Band bottom of a base-centred orthorhombic array of quantum dots with space group Cmcm

A particle in the infinite continuum has H = −∇²/(4π²) + V. The cell is spanned by perpendicular vectors of lengths 1, 0.8 and 1.25, with the extra translation (1/2, 1/2, 0). With centres in fractional coordinates, V = −3 in balls of radius 0.21 centred at (0, 1/8, 3/4) and (0, 7/8, 1/4); and V = 0 elsewhere. Bound its least energy E₀.

Bounds are rounded outwards (lower ones down, upper ones up), and each term in a sum's upper bound is rounded up. Percentage widths come from the printed numbers.

The balls fill f = 4×(4π/3)×0.21³ ≈ 0.15517 of the cell. So ⟨V⟩ ≈ −0.46551, its variance is σ² ≈ 1.180, and −3 ≤ E₀ ≤ −0.465. Wave vectors are listed in the reciprocal basis, so exp(2πi G·r) is periodic for integers G = (h, j, l) with h + j even, and |G|² = h² + 1.5625j² + 0.64l². The ground state is periodic, and every wave but the constant has kinetic energy t = |G|² ≥ 0.64. Temple's bound fails, since 0.64 − 3 doesn't exceed ⟨V⟩. Capping all those t at 0.64 lowers H to 0.64 + V minus 0.64 times the projector on the constant. So E is a lower bound if 0.64 + V − E is positive, with harmonic mean at least 0.64. At E = −2.481 that mean is 1/(0.15517/0.121 + 0.84483/3.121) ≈ 0.6439.

The Fourier coefficients are V(G) = V f F S, where F = 3(sin x − x cos x)/x³ at x = 2π|G| × radius, and S is the mean of exp(−2πi G·r) over the centres. Let w sum |V(G)|² over a set of equivalent G, so that by Parseval the w total σ². Among the first shells, it vanishes for (0, 0, 1), (2, 0, 1) and (0, 0, 3). Off the constant, H ≥ t − 3, so by the Schur complement any E below −2.36 with Σ w/(t − 3 − E) ≤ ⟨V⟩ − E is a lower bound. Try E = −2.361, with F and w calculated from unrounded values:

G | count | t | x | F | S | w | w/(t − 0.639) ≤
(0, 0, 2) | 2 | 2.56 | 2.11 | 0.620 | −1 | 0.1664 | 0.0867
(1, 1, 0) | 4 | 2.5625 | 2.11 | 0.619 | 0.707 | 0.1663 | 0.0865
(1, 1, 1) | 8 | 3.2025 | 2.36 | 0.543 | 0.707 | 0.2553 | 0.0996
(2, 0, 0) | 2 | 4 | 2.64 | 0.456 | 1 | 0.09018 | 0.0269
(1, 1, 2) | 8 | 5.1225 | 2.99 | 0.350 | −0.707 | 0.1060 | 0.0237

The remaining 0.396, or 34% of σ², has t ≥ 6.25 and adds at most 0.0706. The total, 0.3940, is under ⟨V⟩ − E ≥ 1.8954, so E₀ ≥ −2.361, which beats −2.481.

In real space, cut out a ball of radius 0.32 around each dot, with a free (Neumann) wall, which can only lower the energy. These don't overlap, and H ≥ 0 between them. At E = −1.19 the radial solution sin(qr)/r has q ≈ 8.453, no node, and u′/u ≈ −6.51 at r = 0.21. The outer solution, with decay rate 6.854 and no slope at the wall, has the lower value −6.52 there. Joined, they make a positive u with Hu ≥ Eu, so E₀ ≥ −1.19, which is better than −2.361.

Now keep all waves below t = Λ, and write [g] for a function's matrix in them. Schur's bound subtracts ([V²] − [V]²)/(Λ − 3 − E) from [V]. Capping the kinetic energy at Λ replaces [V] by [1/(Λ + V − E)]⁻¹ − Λ + E, since a positive g is at least [1/g]⁻¹. Either way, E is a lower bound if t plus that matrix has no eigenvalue below E.

waves | Λ | Ritz (upper) | Schur | capped | width/(⟨V⟩ − E₀) | time
1 | 0.640 | −0.46 | −2.86 | −2.49 | 457% | 3 ms
17 | 4 | −0.73 | −1.35 | −1.10 | 83% | 3 ms
43 | 8.32 | −0.885 | −0.986 | −0.962 | 17% | 5 ms
157 | 17.6 | −0.901 | −0.931 | −0.928 | 6.1% | 24 ms
399 | 33.3 | −0.9083 | −0.9173 | −0.9170 | 2.0% | 0.2 s
979 | 61.6 | −0.9098 | −0.9134 | −0.9133 | 0.79% | 1.9 s

So −0.9133 ≤ E₀ ≤ −0.9098. The table's percentages take ⟨V⟩ − E₀ as 0.44429. From 157 waves on, the width falls about as Λ^−1.6. The Ritz state has kinetic energy 0.60, and 50% of its weight in the balls, which fill 16%.

Second-order perturbation theory has Σw/t ≈ 0.0650 + 0.0649 + 0.0797 + 0.0225 + 0.0207, plus at most 0.0634. Its energy, in [−0.782, −0.718], is provably too high.

At other strengths:

V scaled by | ⟨V⟩ | capped, one wave | E₀ from 399 waves
−1 | 0.466 | 0.083 | [0.2860, 0.2892]
0.25 | −0.116 | −0.334 | [−0.1363, −0.1358]
1 | −0.466 | −2.481 | [−0.9170, −0.9083]
4 | −1.862 | −11.464 | [−8.332, −8.250]